Consistent marginals for the spin-(½, 3/2, ½) Heisenberg trimerized chain

Each cell n ∈ ℤ has spins aₙ, bₙ and cₙ of lengths ½, 3/2 and ½ (ħ = 1), and

H = Σₙ [aₙ·bₙ + bₙ·cₙ + 0.75 cₙ·aₙ₊₁].

Bound the ground-state energy per cell, e, by requiring a cluster's density matrix to look translation invariant.

Gaps and percentages come from the printed, rounded numbers.

On the consecutive sites a₁, b₁, c₁, a₂, b₂, c₂ (written a₁…c₂), sharing each term equally among its copies gives

K = (1/2) (a₁·b₁ + a₂·b₂ + b₁·c₁ + b₂·c₂) + (3/4) c₁·a₂,

whose translates add up to H. The lowest sectors of K begin at −2.6383 for total spin 0 (6 multiplets), −2.568 for 1 (14) and −2.060 for 2 (15). So e ≥ −2.6383 (bounds are verified and rounded outwards). Averaged over translations, the true state has the same reduced density matrix (marginal) on a₁b₁c₁ and a₂b₂c₂, and minimizing ⟨K⟩ under that condition raises the bound to −2.6041. To see what matters, each row below requires one more operator to have the same mean on all its copies in the cluster. Each was picked for its gain and simplicity, from up to 13 tried at that step.

operator | copies' means in the previous optimal density matrix | e ≥ | part of the full gain so far
aₙ·bₙ | −1.249, −1.171 | −2.6130 | 74%
bₙ·cₙ | −1.214, −1.248 | −2.6041 | 100%

The multipliers of these conditions add terms that cancel between translates. Rounded, they give the certificate

K′ = 0.1 a₁·b₁ + 0.9 a₂·b₂ + 0.9 b₁·c₁ + 0.1 b₂·c₂ + 0.75 c₁·a₂.

The lowest sectors of K′ begin at −2.6051 for total spin 0, −2.538 for 1 and −2.359 for 2. So e ≥ −2.6051. The last row's −2.6041 uses the multipliers before rounding, in a separate certificate.

Matrix-product states of bond dimension χ give e ≤ −2.548 (χ = 2), −2.568 (χ = 4), −2.5748 (χ = 8), −2.5757 (χ = 16) and −2.5758 (χ = 32). The best product state found has −1.6875, so the correlation energy is about 0.8883. The table's three lower bounds impose no condition, equal means for the terms of H, and equal marginals. The gap from the third to −2.5758 is given relative to the correlation energy.

best cluster tried of each length | states | no condition | terms of H | marginals | gap | time
b₁…b₂ | 64 | −2.629 | −2.629 | −2.629 | 6.0% | 0.06 s
c₁…a₃ | 64 | −2.6041 | −2.6041 | −2.6041 | 3.2% | 0.05 s
a₁…c₂ | 256 | −2.6383 | −2.6041 | −2.6041 | 3.2% | 0.1 s
b₁…b₃ | 1024 | −2.587 | −2.586 | −2.5858 | 1.1% | 0.3 s
a₁…b₃ | 2048 | −2.592 | −2.5840 | −2.5831 | 0.82% | 0.9 s
a₁…c₃ | 4096 | −2.601 | −2.5830 | −2.5814 | 0.63% | 3 s

Hence −2.5814 ≤ e ≤ −2.5758. The lower bound comes from the marginals on a₁…c₃, by a separate certificate that is not printed. On a₁…c₃, operators outside H close 22% of the gap left at −2.5830.

uncertified mean | optimum on 6 spins | on 9 | trial state
aₙ·bₙ | −1.229 | −1.229 | −1.229
bₙ·cₙ | −1.229 | −1.229 | −1.229
cₙ·aₙ₊₁ | −0.196 | −0.165 | −0.157

The optimum has entropy under 0.01 bits on a₁…c₂ but 1.22 on a₁b₁c₁, a drop that no translation-invariant state can have. On a₁…c₃ the drop is 0.28 bits.

With coefficient g on O = cₙ·aₙ₊₁, equal marginals within a₁…c₃ and freshly optimized trial states with χ ≤ 16 give:

g | e ≥ | e ≤ | product state | gap | ⟨O⟩ at the optimum | in the trial state
0.375 | −2.5304 | −2.5277 | −1.5937 | 0.29% | −0.107 | −0.100
0.75 | −2.5814 | −2.5757 | −1.6875 | 0.64% | −0.165 | −0.156
1.125 | −2.6547 | −2.6455 | −1.7813 | 1.1% | −0.226 | −0.216
1.5 | −2.751 | −2.738 | −1.875 | 1.5% | −0.287 | −0.278
2.25 | −3.009 | −2.990 | −2.063 | 2.0% | −0.397 | −0.391